Beyond T2 with three-electron density matrices: ketene (H₂CCO) with C1–C2 at 1.6 Å, (8e, 8o)

The model geometry is planar C2v, with these bond lengths in Å: C1–C2 1.32; C2–O 1.16; C1–H1, C1–H2 1.09. Angles: C1–C2–O 180°, H1–C1–C2 120°. From there C1–C2 is set to 1.6 Å, the pieces moving rigidly. H is the Coulomb Hamiltonian of 8 electrons in the 8 natural orbitals of a ¹A₁ CASSCF/cc-pVDZ solution, with 7 inner orbitals (5 a₁, 1 b₁, 1 b₂) kept full. This finite model is defined by its integrals in double precision, and its lower bounds say nothing about the continuum.

Orbitals (C2v labels; main atomic weights):
1 (a₁): σ(C1–C2, C2–O); C2 2s 50%, C1 2p 21%
2 (a₁): σ(C1–C2, C2–O); O 2p 46%, C2 2p 39%
3 (b₁): π(C2–O); O 2p 80%, C2 2p 16%
4 (b₂): in-plane π(C2–O); O 2p 69%, C2 2p 29%
5 (b₂): in-plane π*(C2–O); C2 2p 64%, O 2p 28%
6 (b₁): π*(C1–C2, C2–O); C2 2p 50%, O 2p 17%, non-valence 18%
7 (a₁): σ*(C1–C2, C2–O); C2 2s 42%, C1 2p 16%, O 2p 15%
8 (a₁): σ*(C1–C2, C2–O); C2 2p 38%, C1 2p 25%, non-valence 10%

The determinant Φ with occupations |22220000⟩ lies at −151.6724 hartree. E is H's lowest singlet eigenvalue, in millihartree (mEh) from there, and −E will be called the correlation energy. How much of the gap that the two-electron conditions leave do the four three-electron conditions close, and which of them matter?

Energy bounds are rounded outwards (lower ones down, upper ones up). The gaps and percentages that follow come from the printed numbers, except the last sentence's shares, which are rounded to add up to 100%.

⟨H⟩ is linear in the one- and two-electron density matrices (the moments), so its minimum under conditions that every state obeys is a lower bound, here certified in interval arithmetic. The minimizing moments are called the optimum. With annihilators a, occupations n = a†a and their total N, ⟨B†B⟩ ≥ 0 for any linear combination B of monomials aa (D), a†a† (Q) or a†a (G). For aaa (T1) or a†aa (T2), the three-electron terms cancel in ⟨B†B + BB†⟩ ≥ 0. The moments are spin-invariant, and obey the sum rules ⟨X(N − 8)⟩ = ⟨XS_z⟩ = 0 for X = 1 or a†a.

Full CI (492 ¹A₁ functions) gives a state Ψ with the leading weights |22220000⟩ 0.938, |22111100⟩ 0.013, |22202000⟩ 0.013, |22020200⟩ 0.0069, |21120110⟩ 0.0041, |21211010⟩ 0.0039. Ψ proves E ≤ −143.4754 and is numerically exact, so a lower bound's gap to that is its own slack. With two-electron moments alone:
conditions | E ≥ | gap | gap over −E | seconds
DQG | −155.85 | 12.3746 | 8.6% | 0.3
DQG+T1 | −148.25 | 4.7746 | 3.3% | 0.7
DQG+T1+T2 | −144.133 | 0.6576 | 0.46% | 3.5

T1 and T2 each ask only that a sum of two squares be positive. With three-electron moments as further unknowns, each square can be held positive alone: ⟨B†B⟩ ≥ 0 for B of type aaa (D3) and a†a†a† (Q3), which add up to T1, and a†aa (E3) and a†a†a (F3), which add up to T2. The sum rules, now also with X = a†a†aa, tie the 56 electron triples to the 28 pairs. The unknowns grow from 352 to 4,488, and the new conditions are matrices of these sizes, by spatial symmetry.
operators | a₁ | a₂ | b₁ | b₂
D3, Q3, spin 1/2 | 52 | 32 | 42 | 42
D3, Q3, spin 3/2 | 12 | 16 | 14 | 14
E3, F3, spin 1/2 | 160 | 96 | 128 | 128
E3, F3, spin 3/2 | 64 | 48 | 56 | 56

Each line below adds some of them to DQG+T1+T2. An eigenvalue is the least value of a condition's mean square over B with coefficients of norm 1, and the last column has those below −10⁻⁵ of the conditions left out, at the optimum found. That optimum is uncertified. Its three-electron moments do not enter ⟨H⟩ and need not be unique, so one violated inequality can sometimes be mended at no cost, even where the whole condition cannot.
added | E ≥ | gap over −E | share of the DQG+T1+T2 gap closed | seconds | eigenvalues
D3 and Q3 | −144.133 | 0.46% | 0% | 122 | E3 −0.0059, F3 −0.0062
E3 | −143.6241 | 0.10% | 77% | 99 | Q3 −0.00043, F3 −0.00060
F3 | −143.6173 | 0.099% | 78% | 99 | D3 −0.00042, Q3 −0.00002, E3 −0.00064
E3 and F3 | −143.5186 | 0.030% | 93% | 94 | Q3 −0.00001
all four | −143.5173 | 0.029% | 94% | 110 | –

With D3 and Q3, the optimum violates F3, for example on orbitals 1, 2 [σ(C1–C2, C2–O)] and 7, 8 [σ*(C1–C2, C2–O)]. Take B₁ = a†₇↑a†₈↑a₂↓ and B₂ = a†₁↑a†₂↑a₂↓.
rounded mean of | Ψ | optimum
B₁†B₁ = n₂↓(1−n₇↑)(1−n₈↑) = n₂↓ − n₂↓n₇↑ − n₂↓n₈↑ + n₂↓n₇↑n₈↑ | 0.97428 | 0.97409
B₂†B₂ = (1−n₁↑)(1−n₂↑)n₂↓ | 0.00016 | 0.00008
B₁†B₂ = n₂↓a†₁↑a†₂↑a₈↑a₇↑ | −0.01027 | −0.01047
In the last column the cross term's size exceeds the Cauchy–Schwarz limit √(0.97409×0.00008) = 0.00883. For B = B₁ + 69B₂, ⟨B†B⟩ = 0.97409 + 4761×0.00008 − 138×0.01047 = −0.08989, against 0.31878 in Ψ. T2 lets this pass, because the optimum's ⟨BB†⟩ is about 28, which makes up for it. Imposing this 2×2 block alone gains next to nothing.

With E3, the optimum violates F3, for example on orbitals 1 [σ(C1–C2, C2–O)], 3 [π(C2–O)] and 4 [in-plane π(C2–O)]. Take B₁ = a†₁↑a†₄↑a₃↓ and B₂ = a†₁↑a†₃↑a₄↓.
rounded mean of | Ψ | optimum
B₁†B₁ = (1−n₁↑)n₃↓(1−n₄↑) = n₃↓ − n₁↑n₃↓ − n₃↓n₄↑ + n₁↑n₃↓n₄↑ | 0.00024 | 0.00024
B₂†B₂ = (1−n₁↑)(1−n₃↑)n₄↓ | 0.00017 | 0.00007
B₁†B₂ = −(1−n₁↑)a†₃↑a†₃↓a₄↓a₄↑ | −0.00003 | −0.00020
In the last column the cross term's size exceeds the Cauchy–Schwarz limit √(0.00024×0.00007) = 0.00013. For B = B₁ + B₂, ⟨B†B⟩ = 0.00024 + 0.00007 − 2×0.00020 = −0.00009, against 0.00035 in Ψ. T2 lets this pass, because the optimum's ⟨BB†⟩ is about 0.026, which makes up for it. Imposing this 2×2 block alone gains next to nothing.

With F3, the optimum violates E3, for example on orbitals 1 [σ(C1–C2, C2–O)], 4 [in-plane π(C2–O)], 5 [in-plane π*(C2–O)] and 7 [σ*(C1–C2, C2–O)]. Take B₁ = a†₅↓a₄↑a₁↑, B₂ = a†₄↓a₇↑a₄↑ and B₃ = a†₅↓a₇↑a₅↑.
rounded mean of | Ψ | optimum
B₁†B₁ = n₁↑n₄↑(1−n₅↓) = n₁↑n₄↑ − n₁↑n₄↑n₅↓ | 0.956436 | 0.956265
B₂†B₂ = n₄↑(1−n₄↓)n₇↑ | 0.002247 | 0.002247
B₃†B₃ = n₅↑(1−n₅↓)n₇↑ | 0.000958 | 0.000849
B₁†B₂ = −n₄↑a†₁↑a†₄↓a₇↑a₅↓ | −0.029516 | −0.029672
B₁†B₃ = (1−n₅↓)a†₁↑a†₄↑a₇↑a₅↑ | 0.007302 | 0.007269
B₂†B₃ = n₇↑a†₄↑a†₅↓a₅↑a₄↓ | −0.001304 | −0.001289
For B = B₁ + 37B₂ + 47B₃, the last column gives ⟨B†B⟩ = 0.956265 + 1369×0.002247 + 2209×0.000849 − 74×0.029672 + 94×0.007269 − 3478×0.001289 = −0.087735, against 0.115693 in Ψ. T2 lets this pass, because the optimum's ⟨BB†⟩ is about 5.0, which makes up for it. Imposing this 3×3 block alone gains next to nothing.

The optima can be compared with Ψ. In this selection, n with no arrow counts both spins, and S is an orbital's spin.
rounded mean of | Ψ | all four | DQG+T1+T2 | DQG
n₁ | 1.982 | 1.982 | 1.982 | 1.976
n₂ | 1.976 | 1.976 | 1.976 | 1.975
n₃ | 1.963 | 1.963 | 1.962 | 1.958
n₄ | 1.949 | 1.949 | 1.948 | 1.942
n₅ | 0.052 | 0.052 | 0.053 | 0.060
n₆ | 0.037 | 0.037 | 0.038 | 0.041
n₇ | 0.026 | 0.026 | 0.026 | 0.029
n₈ | 0.015 | 0.015 | 0.015 | 0.018
a†₅↑a†₅↓a₄↓a₄↑ | −0.114 | −0.114 | −0.115 | −0.119
a†₆↑a†₆↓a₃↓a₃↑ | −0.085 | −0.085 | −0.086 | −0.088
a†₇↑a†₇↓a₂↓a₂↑ | −0.046 | −0.046 | −0.046 | −0.056
S₄·S₅ | −0.014 | −0.014 | −0.013 | −0.013
S₃·S₆ | −0.013 | −0.013 | −0.013 | −0.014

So −143.5173 ≤ E ≤ −143.4754. The three-electron conditions divide the gap by about 0.6576/0.0419 = 16, for 31 times the run time. What is left is the sum of the certificate's squares in Ψ. In the one found, before rounding, E3 holds 50%, F3 holds 45%, Q3 holds 4% and the others 1%.